Casimir bounds for Ni₈ as a fan of 6 triangles

All 8 sites are Ni²⁺ (s = 1). H = Σ J Sᵢ·Sⱼ over 13 bonds (model values, cm⁻¹):
J = 12 on 1–2, 2–3, 3–4, 4–5, 5–6, 6–7
J = 8 on 1–8, 2–8, 3–8, 4–8, 5–8, 6–8, 7–8
Bound E₀, the lowest of its 6561 energies, by splitting H into solvable pieces.

Bounds are rounded outwards (lower ones down, upper ones up). Gaps, the slack and its shares come from the printed numbers.

If H is a sum of pieces, E₀ is at least the sum of their lowest eigenvalues. S(A) sums the spins on the sites A, so S(A)² = Σ s(s+1) + 2Σ Sᵢ·Sⱼ. Two such spins of sizes a and b, coupled to c (written a ⊗ b → c), have S(A)·S(B) = [c(c+1) − a(a+1) − b(b+1)]/2. Images are under (1 7)(2 6)(3 5).

Minimizing each bond, E₀ ≥ −6×12×1×(1 + 1) − 7×8×1×(1 + 1) = −256. That would need S₈·S(1…7) = −7×2 = −14, below its minimum −8.

A star is a site with some of its neighbours. A linear program shares the couplings among stars:
  8 S₈·S(1…7) ≥ −8×1×(7 + 1) = −64
  12 S₂·S(1,3) ≥ −12×1×(2 + 1) = −36; likewise S₆·S(5,7)
  12 S₄·S(3,5) ≥ −12×1×(2 + 1) = −36
So E₀ ≥ −64 − 2×36 − 36 = −172. No weights do better: ⟨Sᵢ·Sⱼ⟩ = −1.5 on 1–2, 1–8, 2–3, 3–4, 4–5, 5–6, 6–7, 7–8; −1 on 2–8, 3–8, 4–8, 5–8, 6–8 obeys all such inequalities at this energy. But it makes S(1,2,8)² = 6 + 2×(−2×1.5 − 1) = −2, below its minimum 0.

Adding triangles:
  4 S₃·S(2,4,8) ≥ −4×1×(3 + 1) = −16; likewise S₅·S(4,6,8)
  4 S(1,2,8)² ≥ 0; likewise S(6,7,8)²
  4 S₂·S(1,3) ≥ −4×1×(2 + 1) = −12; likewise S₆·S(5,7)
  4 S₃·S(2,4) ≥ −4×1×(2 + 1) = −12; likewise S₅·S(4,6)
  2 S(3,4,8)² ≥ 0; likewise S(4,5,8)²
Pairs in several pieces get their full J: 8 + 4 = 12 on 1–2; 3×4 = 12 on 2–3, 3–4; 2×4 = 8 on 3–8, 4–8 (and pairs equivalent by symmetry). Subtract the squares' s(s+1) terms, 36×2 = 72. So E₀ ≥ −2×16 − 2×12 − 2×12 − 72 = −152. Bicliques such as S(1,3)·S(2,8) gain nothing.

S(A)², S(B)² and S(A)·S(B) commute, so mixed pieces are solvable too, bonded or not:
  3.2 S₂·S(1,3,8) + 0.8 S(1,3,8)² is least at 1 ⊗ 2 → 1: 3.2×(−3) + 0.8×6 = −4.8 [2 images]
  4.8 S₃·S(2,4,8) + 0.8 S(2,4,8)² is least at 1 ⊗ 3 → 2: 4.8×(−4) + 0.8×12 = −9.6 [2 images]
  4.8 S₄·S(3,5,8) + 0.8 S(3,5,8)² is least at 1 ⊗ 3 → 2: 4.8×(−4) + 0.8×12 = −9.6
  6.4 S₁·S(2,8) + 1.6 S(2,8)² is least at 1 ⊗ 2 → 1: 6.4×(−3) + 1.6×6 = −9.6 [2 images]
  2.4 S₂·S(1,3) − 0.8 S(1,3)² is least at 1 ⊗ 2 → 1: 2.4×(−3) − 0.8×6 = −12 [2 images]
  1.6 S₃·S(2,4) − 0.8 S(2,4)² is least at 1 ⊗ 2 → 1: 1.6×(−3) − 0.8×6 = −9.6 [2 images]
  0.8 S₄·S(3,5) − 0.8 S(3,5)² is least at 1 ⊗ 2 → 1: 0.8×(−3) − 0.8×6 = −7.2
Pairs in several pieces get their full J: 6.4 + 3.2 + 2.4 = 12 on 1–2; 1.6 − 1.6 = 0 on 1–3, 2–4, 3–5; 6.4 + 1.6 = 8 on 1–8; 4.8 + 3.2 + 2.4 + 1.6 = 12 on 2–3; 2×3.2 + 1.6 = 8 on 2–8; 2×4.8 + 1.6 + 0.8 = 12 on 3–4; 4.8 + 2×1.6 = 8 on 3–8, 4–8 (and pairs equivalent by symmetry). Subtract the squares' s(s+1) terms, 10.4×2 = 20.8. So E₀ ≥ −2×4.8 − 2×9.6 − 9.6 − 2×9.6 − 2×12 − 2×9.6 − 7.2 − 20.8 = −128.8.

Any state's mean energy bounds E₀ from above. A collinear state with 2, 4, 6, 8 down frustrates 2–8, 4–8, 6–8 and gives −6×12 − 4×8 + 3×8 = −80. In a coupled state Sᵢ acts as gᵢS(A) (projection theorem), with g = 1 at first. Joining A to B adds the energy K times the product S(A)·S(B), where K = Σ J gᵢgⱼ over the bonds between them:
  Align S(1,3) to 2: g = 1/2.
  Align S(4,8) to 2: g = 1/2, inner bonds 8×1 = 8.
  Align S(5,7) to 2: g = 1/2.
  S(5,7) with S₆, 2 ⊗ 1 → 1: product (2 − 6 − 2)/2 = −3, K = 2×12×(1/2) = 12, energy −36; g scales by (6 − 3)/2 = 3/2 and −1/2.
  S(4,8) with S(5,6,7), 2 ⊗ 1 → 1: product (2 − 6 − 2)/2 = −3, K = 12×(1/2)×(3/4) + 2×8×(1/2)×(3/4) + 8×(−1/2)×(1/2) = 8.5, energy −25.5; g scales by (6 − 3)/2 = 3/2 and −1/2.
  S₂ with S(4…8), 1 ⊗ 1 → 2: product (6 − 2 − 2)/2 = 1, K = 8×(3/4) = 6, energy 6; g scales by 1/2 and 1/2.
  S(1,3) with S(2,4…8), 2 ⊗ 2 → 0: product (0 − 6 − 6)/2 = −6, K = 2×12×(1/2)×(1/2) + 2×8×(3/8)×(1/2) + 12×(3/8)×(1/2) = 11.25, energy −67.5.
So E₀ ≤ 8 − 36 − 25.5 + 6 − 67.5 = −115, with S = 0.

method | certified E₀ | relative gap to −119.61
13 bonds | ≥ −256.00 | 114%
+ 142 stars | ≥ −172.00 | 44%
+ 6 triangles | ≥ −152.00 | 27%
+ 5 bicliques | ≥ −152.00 | 27%
12 pieces as above | ≥ −128.80 | 7.7%
best mixed pieces found (0.1 s) | ≥ −125.61 | 5.0%
SDP, ⟨O†O⟩ ≥ 0 for O linear in the spins (16 moments, <0.1 s) | ≥ −161.29 | 35%
SDP, O quadratic (230 moments, 0.1 s) | ≥ −120.53 | 0.77%
collinear | ≤ −80.00 | 33%
coupled | ≤ −115.00 | 3.9%
diagonalization (blocks ≤ 280, <0.1 s) | −119.62 to −119.61 | 0

Uncertified ⟨Sᵢ·Sⱼ⟩, averaged over images, in the ground state (coupled state in brackets): −1.613 (−1.500) on 1–2, −1.226 (−1.125) on 1–8, −1.297 (−1.500) on 2–3, 0.823 (0.750) on 2–8, −1.407 (−1.125) on 3–4, −1.018 (−1.125) on 3–8, 0.842 (1.000) on 4–8. The last split's slack, −119.61 + 128.8 = 9.19, divides among its pieces by how far their means in that state (from unrounded correlations) exceed their minima:
piece | mean | minimum | share with images
4.8 S₄·S(3,5,8) + 0.8 S(3,5,8)² | −6.63 | −9.6 | 32%
1.6 S₃·S(2,4) − 0.8 S(2,4)² | −8.72 | −9.6 | 19%
3.2 S₂·S(1,3,8) + 0.8 S(1,3,8)² | −4.04 | −4.8 | 17%
6.4 S₁·S(2,8) + 1.6 S(2,8)² | −9.13 | −9.6 | 10%
2.4 S₂·S(1,3) − 0.8 S(1,3)² | −11.61 | −12 | 8%
4.8 S₃·S(2,4,8) + 0.8 S(2,4,8)² | −9.22 | −9.6 | 8%
0.8 S₄·S(3,5) − 0.8 S(3,5)² | −6.75 | −7.2 | 5%
Rounding makes the shares total 99%.

Diagonalization finds S = 0 for the ground state. It puts other total spins, led by 1, above −114.29, so at least 5.32 cm⁻¹ higher.